Certifying the spin gap of a C₁₂H₁₂ non-Kekulé diradical with one hexagon in the Pariser–Parr–Pople model

The molecule is C₁₂H₁₂, with the SMILES [CH2]C(=C)c1ccc([CH2])c(C=C)c1. Its 12 carbons, numbered in that order, have one π orbital each, and the 12 bonds are 1–2–3, 4–5–6–7–8, 9–10–11, 2–4, 4–12, 7–9 and 9–12. The Hamiltonian is H = −t Σ hᵢⱼ + U Σ nᵢ↑nᵢ↓ + Σ Vᵢⱼ(nᵢ − 1)(nⱼ − 1), where hᵢⱼ = Σσ (c†ᵢσ cⱼσ + h.c.) hops along a bond. Here t = 2.4 eV and U = 11.26 eV. The geometry is idealized as flat, with bonds of 1.4 Å, regular rings, radial bonds from the rings and 120° angles in the chains; 1–2–4–5 and 7–9–10–11 are trans. The last sum has each pair of atoms once. At r Å apart, Vᵢⱼ is Ohno's form U/√(1 + (Ur/14.4)²) rounded to 0.01 eV, which at the shortest distances gives 7.59 eV at 1.40 Å, 5.25 eV at 2.425 Å and 4.68 eV at 2.80 Å.

For 12 π electrons in this finite lattice model, E(S) is the lowest energy with total spin S. Which spin lies lowest, and by how much?

Bounds are rounded outwards (lower ones down, upper ones up). Gaps and ratios come from the rounded numbers.

The Hückel levels are ±5.5424, ±4.3594, ±3.2587, ±2.4000, ±1.7374 and 0 (twice) eV, so 12 free electrons leave an open shell, with two in the two orbitals at 0 eV. That level is spanned by |1⟩ − |3⟩ and |1⟩ − |4⟩ + |6⟩ − 2|8⟩ + |9⟩ − |11⟩. Atoms 1, 3, 4, 6, 8, 9 and 11 form one sublattice, against five in the other, so Ovchinnikov's rule suggests S = 1. The table has the first four of the seven possible spins.

S | multiplets | free electrons | E(S) ≤ (Lanczos vector)
0 | 226,512 | −34.60 | −24.709
1 | 382,239 | −34.60 | −24.837
2 | 196,625 | −31.12 | −22.054
3 | 44,044 | −26.32 | −18.481

The trial states suggest Δ = E(0) − E(1) ≈ 0.128 eV, but a positive lower bound on Δ needs a lower bound on E(0) above −24.837 eV. We minimize ⟨H⟩ over moments for which ⟨A†B⟩ is a positive semidefinite matrix, and verify the dual solution in interval arithmetic. The sector enters as ⟨A†Z⟩ = 0 for Z = Σnᵢ − 12 and the total Sᶻ − S and S⁺, which annihilate a multiplet's top state. Moments are averaged over particle–hole conjugation. Rung 0 draws A and B from 1, cᵢσ, nᵢ, nᵢ↑nᵢ↓, cᵢ↑cᵢ↓ and the spins Sᵢ, and each later rung adds a family, all together with adjoints, spin-rotated images and i ↔ j.

rung | added | moments | seconds | E(0) ≥ | E(1) ≥ | Δ ≥ | Δ ≤
0 | – | 311 and 552 | 0.3 | −34.596 | −34.596 | −9.759 | 9.887
1 | nᵢ↓cᵢ↑ on the 12 atoms | 408 and 750 | 0.4 | −29.668 | −29.154 | −4.831 | 4.445
2 | c†ᵢσ cⱼσ′ and cᵢσ cⱼσ′ on the 12 bonds | 876 and 1864 | 3.8 | −26.578 | −26.153 | −1.741 | 1.444
3 | Sᶻᵢcⱼ↑ + S⁻ᵢcⱼ↓ on the 12 bonds | 1216 and 2544 | 8.6 | −25.959 | −25.797 | −1.122 | 1.088
4 | nᵢcⱼ↑ on the 12 bonds | 1756 and 3640 | 25 | −25.655 | −25.499 | −0.818 | 0.790

No rung proves Δ > 0: the last leaves 0.946 eV between the bounds on E(0), which is 7.4 times the expected gap. The differences of each rung's two lower bounds, −0.514, −0.425, −0.162 and −0.156 eV from rung 1 on, are only estimates, and rungs 1, 2, 3 and 4 have the sign opposite to the trial states'.

Fixing Sᶻ = 0 alone could never prove this order, since the triplet has such a component too. At rung 2 the bound with no condition on the spin is −26.643 eV, against −26.578 eV for S = 0.

Some uncertified moments at rung 4, beside the trial states', are:

moment | S = 0, optimum | S = 0, trial | S = 1, optimum | S = 1, trial
⟨Sᶻ₁⟩ | 0.000 | 0.000 | 0.297 | 0.304
⟨Sᶻ₂⟩ | 0.000 | 0.000 | −0.067 | −0.080
⟨Sᶻ₃⟩ | 0.000 | 0.000 | 0.298 | 0.305
⟨Sᶻ₄⟩ | 0.000 | 0.000 | 0.070 | 0.089
⟨Sᶻ₅⟩ | 0.000 | 0.000 | −0.018 | −0.048
⟨Sᶻ₆⟩ | 0.000 | 0.000 | 0.073 | 0.092
⟨Sᶻ₇⟩ | 0.000 | 0.000 | −0.037 | −0.061
⟨Sᶻ₈⟩ | 0.000 | 0.000 | 0.283 | 0.323
⟨h₁₂⟩ | 1.207 | 1.272 | 1.221 | 1.241
⟨h₂₃⟩ | 1.205 | 1.269 | 1.218 | 1.238
⟨h₂₄⟩ | 0.764 | 0.541 | 0.723 | 0.650
⟨h₄₅⟩ | 1.105 | 1.175 | 1.110 | 1.125
⟨h₄,₁₂⟩ | 1.193 | 1.247 | 1.180 | 1.190
⟨h₅₆⟩ | 1.370 | 1.329 | 1.358 | 1.375
⟨h₆₇⟩ | 1.041 | 1.074 | 1.046 | 1.026
⟨h₇₈⟩ | 1.192 | 1.064 | 1.174 | 1.159
electrons per orbital at −2.4000 | 1.917 | 1.899 | 1.901 | 1.901
electrons per orbital at −1.7374 | 1.887 | 1.898 | 1.878 | 1.899
electrons per orbital at 0.0000 | 1.000 | 1.000 | 1.000 | 1.000
electrons per orbital at 1.7374 | 0.113 | 0.102 | 0.122 | 0.101

For the plain Hubbard model on the same graph, in units of t, the first rungs give these lower bounds on Δ.

model | E(1) ≤ | E(0) ≤ | difference | rung 1 | rung 2 | rung 3
Hubbard, U = 1t | −11.847 | −11.808 | 0.039 | −0.321 | −0.292 | −0.108
Hubbard, U = 2t | −9.721 | −9.666 | 0.055 | −0.663 | −0.601 | −0.233
Hubbard, U = 4t | −6.689 | −6.622 | 0.067 | −1.162 | −1.044 | −0.417